Delsarte–Yudin bounds for 61 axes on ℝP³ with the Gaussian core exp(−6r²)

N = 61 undirected axes in ℝ⁴ act as classical particles. Two at an angle θ have the distance r = sin θ. (As unit quaternions they are orientations of a rigid body, and θ is half the rotation angle.) The energy E sums exp(−6r²) over all 1830 pairs, and E₀ is its minimum.

Bounds are rounded outwards (lower ones down, upper ones up). Gaps come from the printed bounds.

With t = cos²θ, a pair has f(t) = exp(6t − 6). The zonal polynomials of ℝP³ are P₁ = (4t − 1)/3, P₂ = (16t² − 12t + 1)/5, P₃ = (64t³ − 80t² + 24t − 1)/7, P₄ = (256t⁴ − 448t³ + 240t² − 40t + 1)/9, P₅ = (1024t⁵ − 2304t⁴ + 1792t³ − 560t² + 60t − 1)/11, P₆ = (4096t⁶ − 11264t⁵ + 11520t⁴ − 5376t³ + 1120t² − 84t + 1)/13, … By the addition theorem, each structure factor S_k = 1 + (2/61) Σ_pairs P_k(t) is a sum of squares. For h = Σ c_k P_k,
E = 1860.5 c₀ − 30.5 h(1) + Σ_pairs (f − h) + 30.5 Σ_(k≥1) c_k S_k,
so E₀ ≥ 1860.5 c₀ − 30.5 h(1) if h ≤ f and c₁, c₂, … ≥ 0.

Where should h touch f? The uniform moments are ⟨t^j⟩ = 1/4, 1/8, 5/64, 7/128, 21/512, 33/1024, … If S₁ to S_m vanished, a particle's 60 partners would have Σ t^j = 61⟨t^j⟩ − 1 = 57/4, 53/8, 241/64, 299/128, 769/512, 989/1024, … up to j = m. Rule m, the Gauss or Radau quadrature for these sums, puts w partners at each root t of a polynomial. As f's derivatives are nonnegative, its Hermite interpolant there is an h ≤ f. Each has c_k ≥ 0, and proves E₀ ≥ 30.5 Σ w f. The last column is the rule's own 1 + Σ w P_(m+1)(t), which no real configuration can make negative. All entries are calculated from the unrounded t and w.
m | polynomial | t (w) | f(t) | lower bound | S_(m+1)
1 | 80t − 19 | 0.238 (60) | 0.01031 | 18.8 | −10
2 | t(114t − 53) | 0 (29.35), 0.465 (30.65) | 0.002479, 0.04034 | 39.9 | −6.3
3 | 816t² − 552t + 41 | 0.085 (41.93), 0.592 (18.07) | 0.004126, 0.08622 | 52.79 | −3.5
4 | t(656t² − 560t + 87) | 0 (18.23), 0.204 (28.92), 0.649 (12.85) | 0.002479, 0.008440, 0.1221 | 56.650 | −0.68
5 | 1664t³ − 1520t² + 288t − 5 | 0.019 (23.27), 0.237 (24.61), 0.657 (12.12) | 0.002783, 0.01029, 0.1277 | 56.903 | 4.2
At m = 6, the rule has a root outside (0, 1). Rule 5 has S₇ = 1.4, S₈ = −2.3, S₉ = 2.8, S₁₀ = 0.029, S₁₁ = 2.1.

For an explicit h of degree 5, round the nodes to 0.02, 0.02, 0.24, 0.24, 0.66, 0.66 (doubled where h is tangent). Calculated unrounded and shown to 6 decimals, f's divided differences are
order 0: 0.002795, 0.002795, 0.010462, 0.010462, 0.130029, 0.130029
order 1: 0.016769, 0.034851, 0.062772, 0.284683, 0.780172
order 2: 0.082193, 0.126914, 0.528358, 1.179738
order 3: 0.203276, 0.627255, 1.550905
order 4: 0.662467, 1.443202
order 5: 1.219899
h = 0.002795 + 0.016769(t − 0.02) + 0.082193(t − 0.02)² + 0.203276(t − 0.02)²(t − 0.24) + 0.662467(t − 0.02)²(t − 0.24)² + 1.219899(t − 0.02)²(t − 0.24)²(t − 0.66)
= 0.002469 + 0.015898t + 0.011217t² + 0.371639t³ − 0.777014t⁴ + 1.219899t⁵
= 0.044422 + 0.241714 P₁ + 0.291896 P₂ + 0.183793 P₃ + 0.069179 P₄ + 0.013104 P₅.
Here f − h = (t − 0.02)²(t − 0.24)²(t − 0.66)² f⁽⁶⁾(ξ)/720 ≥ 0, h(1) = 0.84411 and E₀ ≥ 56.90.

Rule 5 violates S₈ ≥ 0. Linear programs go further, with h ≤ f proved in interval arithmetic.
degree | k > 5 held at S_k ≈ 0 | nearest shells t (w) with w ≥ 0.01, uncertified | lower bound | next S_k ≤ −0.002 (k ≤ 20) | seconds
8 | 8 | 0.096 (13.65), 0.26 (19.52), 0.659 (11.94) | 56.9250 | S₉ = −0.33 | 0.04
9 | 8, 9 | 0.125 (13.72), 0.27 (17.14), 0.659 (11.9) | 56.9279 | S₁₄ = −0.65 | 0.04
14 | 8, 9, 14 | 0.13 (13.32), 0.271 (16.81), 0.659 (11.9) | 56.9280 | S₁₇ = −0.22 | 0.06
17 | 8, 9, 14, 17 | 0.132 (13.15), 0.271 (16.74), 0.659 (11.9) | 56.9281 | – | 0.08

The best of 1000 numerical descents has, numerically, 9 kinds of site, with t from 0 to 0.763. Its verified energy gives 56.9281 ≤ E₀ ≤ 57.0095. Random positions average 84.50, so the correlation energy (the amount that the upper bound saves) is 27.49. Relative to the correlation energy, the gap is 139% at degree 1, 62% at 2, 15% at 3, 1.3% at 4, 0.39% at 5, 0.31% at 8, 0.30% at 9, 0.30% at 14 and 0.30% at 17.

Of the remaining gap of 0.0814, Σ (f − h) supplies 25.4% (all shares are uncertified, and from unrounded values). Here the trial's pairs are assigned to the relaxed optimum's nearest shell in t:
r | partners, relaxed | partners, trial | share of gap
0.584 | 11.9 | 12.26 | 24.8%
0.854 | 16.7 | 18.75 | 0.5%
0.932 | 13.1 | 12.72 | 0.1%
0.984 | 3.96 | 1.18 | under 0.1%
0.999 | 14.2 | 15.08 | under 0.1%
The S_k supply 74.6%, with 0.7% from those that the next table leaves out. Forbidding P_k at degree 17 adds the last column to the relative gap. A 0 means zero within the solvers' tolerance.
k | c_k | relaxed S_k | trial S_k | share of gap | loss
1 | 0.243 | 0 | 6.8×10⁻⁵ | 0.6% | 184%
2 | 0.294 | 0 | 0.00044 | 4.9% | 124%
3 | 0.187 | 0 | 0.0033 | 23.3% | 54%
4 | 0.0721 | 0 | 0.0069 | 18.7% | 14%
5 | 0.0147 | 0 | 0.043 | 24.0% | 0.21%
6 | 0 | 4.4 | 4.4 | 0% | 0
7 | 0 | 0.29 | 0.16 | 0% | 0
8 | 0.000746 | 0 | 0.087 | 2.4% | 0.086%

No slack term can exceed the gap, so a ground state has every r ≥ 0.21 (by interval bounds on the last f − h; the trial's least is 0.486) and S₁ ≤ 0.0814/(30.5c₁) ≤ 0.011.